Certified correlations of the spin-(1, ½) XXZ chain with a field along z

Each cell n ∈ ℤ has spins aₙ and bₙ of lengths 1 and ½ (ħ = 1), and

H = Σₙ [aˣₙbˣₙ + aʸₙbʸₙ + bˣₙaˣₙ₊₁ + bʸₙaʸₙ₊₁ + 0.5 (aᶻₙbᶻₙ + bᶻₙaᶻₙ₊₁) − 0.25 (aᶻₙ + bᶻₙ)].

Bound the mean of O = aᶻₙbᶻₙ, averaged over n, in every ground state, and then other correlations.

Bounds, including those on probabilities, are rounded outwards (lower ones down, upper ones up). Widths and probabilities come from the printed bounds.

The spectrum of O runs from −0.5 to 0.5. A matrix-product state of bond dimension χ = 48 has energy at most U = −1.3269 per cell. A ground state of H is a trial state for H + tΣₙO, so if that operator's energy is at least L(t), then t⟨O⟩ ≥ L(t) − U.

For t = 0.5, that operator is the sum of the translates of

K = 0.46 (aˣ₁bˣ₁ + aʸ₁bʸ₁) + 0.54 (aˣ₂bˣ₂ + aʸ₂bʸ₂) + 0.66 (bˣ₁aˣ₂ + bʸ₁aʸ₂) + 0.34 (bˣ₂aˣ₃ + bʸ₂aʸ₃) + 0.5 aᶻ₁bᶻ₁ + 0.5 aᶻ₂bᶻ₂ + 0.2 bᶻ₁aᶻ₂ + 0.3 bᶻ₂aᶻ₃ − 0.02 aᶻ₁ − 0.21 aᶻ₂ − 0.02 aᶻ₃ − 0.06 bᶻ₁ − 0.19 bᶻ₂.

The lowest sectors of K begin at −1.430 for total Sᶻ = 0, −1.459 for 1 and −1.458 for 2. So ⟨O⟩ ≥ (−1.459 + 1.3269)/0.5 ≥ −0.265.

For t = −1, take

K = 0.66 (aˣ₁bˣ₁ + aʸ₁bʸ₁) + 0.34 (aˣ₂bˣ₂ + aʸ₂bʸ₂) + bˣ₁aˣ₂ + bʸ₁aʸ₂ − 0.18 aᶻ₁bᶻ₁ − 0.32 aᶻ₂bᶻ₂ + 0.5 bᶻ₁aᶻ₂ − 0.06 aᶻ₁ − 0.19 aᶻ₂ − 0.32 bᶻ₁ + 0.07 bᶻ₂.

The lowest sectors of K begin at −1.187 for total Sᶻ = −1, −1.2903 for 0 and −1.288 for 1. So ⟨O⟩ ≤ (−1.291 + 1.3269)/(−1) ≤ −0.035.

Averaged over translations, any state's density matrix on the consecutive sites a₁, b₁, a₂, b₂, a₃, b₃, a₄ (written a₁…a₄) has equal marginals on its first and last five spins. Minimizing the energy over all such matrices, at round values of t picked with hindsight from the optimization below, gives:

t | L(t) | ⟨O⟩
−1 | −1.241 | ≤ −0.085
−0.5 | −1.278 | ≤ −0.097
−0.2 | −1.3122 | ≤ −0.073
0.2 | −1.3738 | ≥ −0.235
0.5 | −1.440 | ≥ −0.227
1 | −1.596 | ≥ −0.270

With t optimized for each side, and shown rounded, the interval closes as follows. Each row rests on separate certificates, which are not printed. Widths are fractions of the operator's spectral range.

best cluster tried of each length, by L(0) | L(0) | best t (lower, upper) | ⟨O⟩ | width | time
a₁b₁a₂ | −1.414 | 0.83, −1.196 | −0.324 to −0.029 | 30% | 0.09 s
a₁…b₂ | −1.384 | 0.93, −1.0 | −0.311 to −0.042 | 27% | 0.1 s
a₁…a₃ | −1.358 | 0.498, −0.75 | −0.254 to −0.080 | 17% | 0.3 s
a₁…b₃ | −1.348 | 0.307, −0.65 | −0.240 to −0.084 | 16% | 0.4 s
a₁…a₄ | −1.341 | 0.38, −0.51 | −0.214 to −0.099 | 12% | 3 s

Without any U, a₁…a₄ allows −0.5 to 0.5; with U = −1.03 (χ = 1), −0.457 to 0.119; with U = −1.315 (χ = 2), −0.245 to −0.079; with U = −1.3249 (χ = 4), −0.219 to −0.095.

The same method bounds other means. The last two columns, from the density matrix that gives L(0) and from the trial state, are uncertified.

operator | spectral range | proved on a₁…a₄ | width | at L(0) | trial state
aˣₙbˣₙ + aʸₙbʸₙ | 1.414 | −0.620 to −0.480 | 9.9% | −0.561 | −0.542
aᶻₙbᶻₙ | 1 | −0.214 to −0.099 | 12% | −0.154 | −0.166
aᶻₙ | 2 | 0.121 to 0.553 | 22% | 0.311 | 0.371
bᶻₙ | 1 | −0.142 to 0.043 | 19% | −0.049 | −0.064
(aᶻₙ)² | 1 | 0.442 to 0.667 | 23% | 0.532 | 0.574
aᶻₙaᶻₙ₊₁ | 2 | −0.065 to 0.296 | 18% | 0.050 | 0.126
aˣₙaˣₙ₊₁ + aʸₙaʸₙ₊₁ | 2.828 | 0.556 to 0.976 | 15% | 0.845 | 0.739
bᶻₙbᶻₙ₊₁ | 0.5 | −0.012 to 0.047 | 12% | 0.017 | 0.020
bˣₙbˣₙ₊₁ + bʸₙbʸₙ₊₁ | 1 | 0.140 to 0.223 | 8.3% | 0.184 | 0.171

These averages over n have consequences. The spin aₙ has z component 0 with mean probability 33.3 to 55.8%. The signs of ⟨bᶻₙ⟩, ⟨aᶻₙaᶻₙ₊₁⟩ and ⟨bᶻₙbᶻₙ₊₁⟩ stay open.